A strict-correlation bound on the ground state of four electrons hopping on 10 sites in a row

A finite lattice model has four spin-polarized electrons, at most one per site. The sites are at A 0, B 1, C 2, D 3, E 4, F 5, G 6, H 7, J 8, K 9. The gate-screened pair energy 100(1/r − 1/√(r² + 4)) is rounded to w = 55, 15, 6, 3, 1, 1, 1, 0, 0 at distances r = 1, 2, 3, 4, 5, 6, 7, 8, 9. An attraction −w to each of B, C and E (−80 on the site itself) gives the rounded site energies v = A −73, B −141, C −150, D −125, E −101, F −64, G −19, H −8, J −5, K −2. With n_i counting the particles on site i, the Hamiltonian is Ĥ = T + Σ v_i n_i + W, where W is the total repulsion and T hops with amplitude −t = −3 along the bonds AB, BC, CD, DE, EF, FG, GH, HJ, JK. E₀ is its lowest eigenvalue.

Bounds are rounded outwards (lower ones down, upper ones up). Gaps come from the printed numbers.

The pair energies are
   B  C  D  E  F  G  H  J  K
A 55 15  6  3  1  1  1  0  0
B    55 15  6  3  1  1  1  0
C       55 15  6  3  1  1  1
D          55 15  6  3  1  1
E             55 15  6  3  1
F                55 15  6  3
G                   55 15  6
H                      55 15
J                         55

Upper bounds. Without hopping, the best configuration (list of occupied sites) is BCDF, with repulsion 55 + 15 + 3 + 55 + 6 + 15 = 149 and site energy −480, so E₀ ≤ −331. A trial vector from diagonalizing 210 states gives E₀ ≤ −332.948, with ⟨n⟩ = A 0.03, B 0.97, C 1.00, D 0.96, E 0.07, F 0.96, G 0.01, H 0.0002, J 7×10⁻⁶, K 3×10⁻⁷. Gaps are relative to the 1.948 that hopping gains.

Lower bounds. For any potential u, Ĥ = (T + Σ (v_i + u_i) n_i) + (W − Σ u_i n_i). The first part describes free fermions, and is at least the sum of its lowest filled levels, which are rounded down here. The second is classical, and is at least its minimum over the 210 configurations.
1. Take u = 0. The filled levels sum to −151.235 − 140.264 − 125.009 − 100.870 = −517.378. The classical minimum is 20, at ADGK. So E₀ ≥ −497.378 (gap 8441%).
2. Take u = −v, which leaves bare hopping. The filled levels sum to −5.757 − 5.048 − 3.930 − 2.493 = −17.228. The classical minimum is 149 − 480 = −331, at BCDF. So E₀ ≥ −348.228 (gap 784%).
3. Take the mean field of the trial occupations, Σ_{j≠i} w_ij ⟨n_j⟩, rounded and shifted: u = (70, 69, 108, 83, 122, 23, 59, 15, 4, 0). The filled levels sum to −72.429 − 44.916 − 41.257 − 38.929 = −197.531. The classical minimum is 52 − 359 = −307, at ACEG. So E₀ ≥ −504.531 (gap 8808%).
4. Maximize over u, which is Kohn–Sham theory with the strictly correlated functional, and round: u = (66, 117, 122, 118, 101, 54, 17, 6, 3, 0). The filled levels sum to −30.001 − 22.962 − 11.892 − 7.542 = −72.397. The classical minimum is 140 − 402 = −262, at ABDE (tied with ACDF, BCDF, BCEG, BCEH, BCEJ and BCEK). So E₀ ≥ −334.397 (gap 74%).

Before u is rounded, mixtures of the free ground states and of the classical minima share one density, A 0.03, B 0.97, C 1.00, D 0.84, E 0.16, F 0.84, G 0.11, H 0.03, J 0.01, K 0.003 (uncertified; rounding makes them total 3.99). The determinant of the filled levels is itself a trial state, with energy at most −328.5, which is worse than not hopping at all. The gap of 1.449 has two sources: the trial vector lies 0.803 above step 4's sum of levels and 0.646 above its classical minimum. Seven of the vector's likeliest configurations are
configuration | repulsion W | Σu | W − Σu above its minimum | probability
BCDF | 55 + 15 + 3 + 55 + 6 + 15 = 149 | 411 | 0 | 0.895
BCEF | 55 + 6 + 3 + 15 + 6 + 55 = 140 | 394 | 8 | 0.034
BCDE | 55 + 15 + 6 + 55 + 15 + 55 = 201 | 458 | 5 | 0.030
ACDF | 15 + 6 + 1 + 55 + 6 + 15 = 98 | 360 | 0 | 0.027
BCDG | 55 + 15 + 1 + 55 + 3 + 6 = 135 | 374 | 23 | 0.0087
BCEG | 55 + 6 + 1 + 15 + 3 + 15 = 95 | 357 | 0 | 0.0029
ACDE | 15 + 6 + 3 + 55 + 15 + 55 = 149 | 407 | 4 | 0.0010

Changing the hopping, with u optimized anew and each gap relative to that hopping's gain:
t | E₀ ≥, with u = 0 | E₀ ≥, best u | E₀ ≤ | gap
1 | −497.1 | −331.395 | −331.223 | 77%
3 | −497.4 | −334.397 | −332.948 | 74%
10 | −501.2 | −357.72 | −349.22 | 47%
30 | −535.4 | −455.96 | −438.91 | 16%
100 | −863.1 | −839.57 | −816.24 | 4.8%